Local energies of the spin-½ Heisenberg bond-alternating chain with a staggered field along z

Each cell n ∈ ℤ has spins aₙ and bₙ of length ½ (ħ = 1), and

H = Σₙ [aₙ·bₙ + 2 bₙ·aₙ₊₁ + 0.5 aᶻₙ − 0.5 bᶻₙ].

Bound the ground-state energy per cell, e, by Barta's inequality with Jastrow functions.

Bounds are rounded outwards (lower ones down, upper ones and ⟨H⟩ up), but a fraction's decimal after ≈ is rounded to the nearest. Gaps come from the printed bounds.

Turning every aₙ by π about z leaves no positive off-diagonal element. The ground state is then nonnegative, so for any ψ > 0, e is an average of the local energy Hψ/ψ per cell over configurations, and at least its minimum. A pattern lists the sites in the order a₁, b₁, a₂, … and repeats.

For ψ = 1 the local energy is 0.75 on ↑↑, −1.75 on ↑↓, −2.75 on ↓↑, −0.5 on ↑↑↑↓ and −19/12 on ↑↑↓↑↓↑, and a search of all patterns finds nothing lower than −2.75.

For ψ = Πₙ u^(bᶻₙ), lowering aᶻₙ and raising bᶻₙ multiplies ψ by u; lowering bᶻₙ and raising aᶻₙ₊₁, by u⁻¹.

pattern | local energy | at u = 7/5
↑↑ | 0.75 | 0.7500
↑↓ | −0.25 − 1.5u | −2.3500
↓↑ | −1.25 − 1.5u⁻¹ | −2.3214
↑↑↑↓ | 0.25 − 0.75u | −0.8000
↑↑↓↓↑↓ | −0.25 − (1/3)u⁻¹ − (5/6)u | −1.6548

Each piece of the local energy depends on at most two consecutive spins, so a configuration is a path through overlapping words, and the lowest is a cycle. The table shows a few, including the lowest from a search of them all, the pattern ↑↓, so e ≥ −2.35.

For ψ = Πₙ u^(bᶻₙ) v^(2 aᶻₙbᶻₙ) w^(2 bᶻₙaᶻₙ₊₁), lowering aᶻₙ and raising bᶻₙ multiplies ψ by u w^(−2bᶻₙ₋₁ + 2aᶻₙ₊₁); lowering bᶻₙ and raising aᶻₙ₊₁, by u⁻¹ v^(−2aᶻₙ + 2bᶻₙ₊₁).

pattern | local energy | at u = 5/3, v = 6/7, w = 4/7
↑↑ | 0.75 | 0.7500
↑↓ | −0.25 − 0.5uw² − uv² | −1.7466
↓↑ | −1.25 − 0.5u⁻¹w² − u⁻¹v² | −1.7888
↑↑↑↓ | 0.25 − 0.75u | −1.0000
↑↑↓↓ | −0.25 − 0.5(u⁻¹v⁻² + uv⁻²) | −1.7926
↑↓↓↑ | 0.25 − 0.25(u⁻¹w⁻² + uw⁻²) | −1.4854
↑↑↓↑↓↓ | −7/12 − (2/3)u⁻¹ − (1/6)u⁻¹w² − (1/3)uv⁻² | −1.7722

With words of four spins, the search finds no cycle below the pattern ↑↑↓↓, so e ≥ −242/135 ≈ −1.7926.

A matrix-product state of bond dimension 16 gives e ≤ −1.74136. Each row below optimizes one factor for every product of z components of its type, but for the conserved total, whose factor affects only ⟨H⟩ and is tuned for that. Distances count places in the order above. The factors printed above were simplified, so a row of the same type can do better. A gap is the distance to −1.74136 as a fraction of |e| ≈ 1.74136.

products | factors | e ≥ | gap | some lowest patterns | ⟨H⟩ in ψ | time without ⟨H⟩
one site | 1 | −2.332 | 34% | ↑↓, ↓↑ | −0.831 | 0.01 s
pairs, distance ≤ 1 | 3 | −1.774 | 1.9% | ↑↓, ↓↑, ↑↑↓↓ | −1.438 | 0.01 s
pairs, distance ≤ 2 | 5 | −1.774 | 1.9% | ↑↓, ↓↑, ↑↑↓↓ | −1.227 | 0.02 s
pairs, distance ≤ 3 | 7 | −1.757 | 0.90% | ↑↓, ↓↑, ↑↑↓↓ | −1.522 | 0.02 s
pairs, distance ≤ 4 | 9 | −1.757 | 0.90% | ↑↓, ↓↑, ↑↑↓↓ | −1.516 | 0.03 s
pairs, distance ≤ 5 | 11 | −1.754 | 0.73% | ↑↓, ↓↑, ↑↓↓↑↓↑ | −1.566 | 0.1 s
pairs, distance ≤ 6 | 13 | −1.754 | 0.73% | ↑↓, ↓↑, ↑↓↓↑↓↑ | not computed | 0.4 s
degree ≤ 4, distance ≤ 2 | 7 | −1.774 | 1.9% | ↑↓, ↓↑, ↑↑↓↓ | −1.342 | 0.02 s
degree ≤ 4, distance ≤ 3 | 15 | −1.7448 | 0.20% | ↑↓, ↓↑, ↑↑↓↓ | −1.568 | 0.03 s

So local energies and that state give −1.7448 ≤ e ≤ −1.74136. The lower bound comes from the optimized factors of the row “degree ≤ 4, distance ≤ 3”, by a separate certificate that is not printed. For comparison, locally translation-invariant density matrices on eight spins give e ≥ −1.74180 (0.2 s), a gap of 0.00044, which is 7.8 times narrower than the 0.00344 of local energies. Altogether, with those density matrices, −1.74180 ≤ e ≤ −1.74136.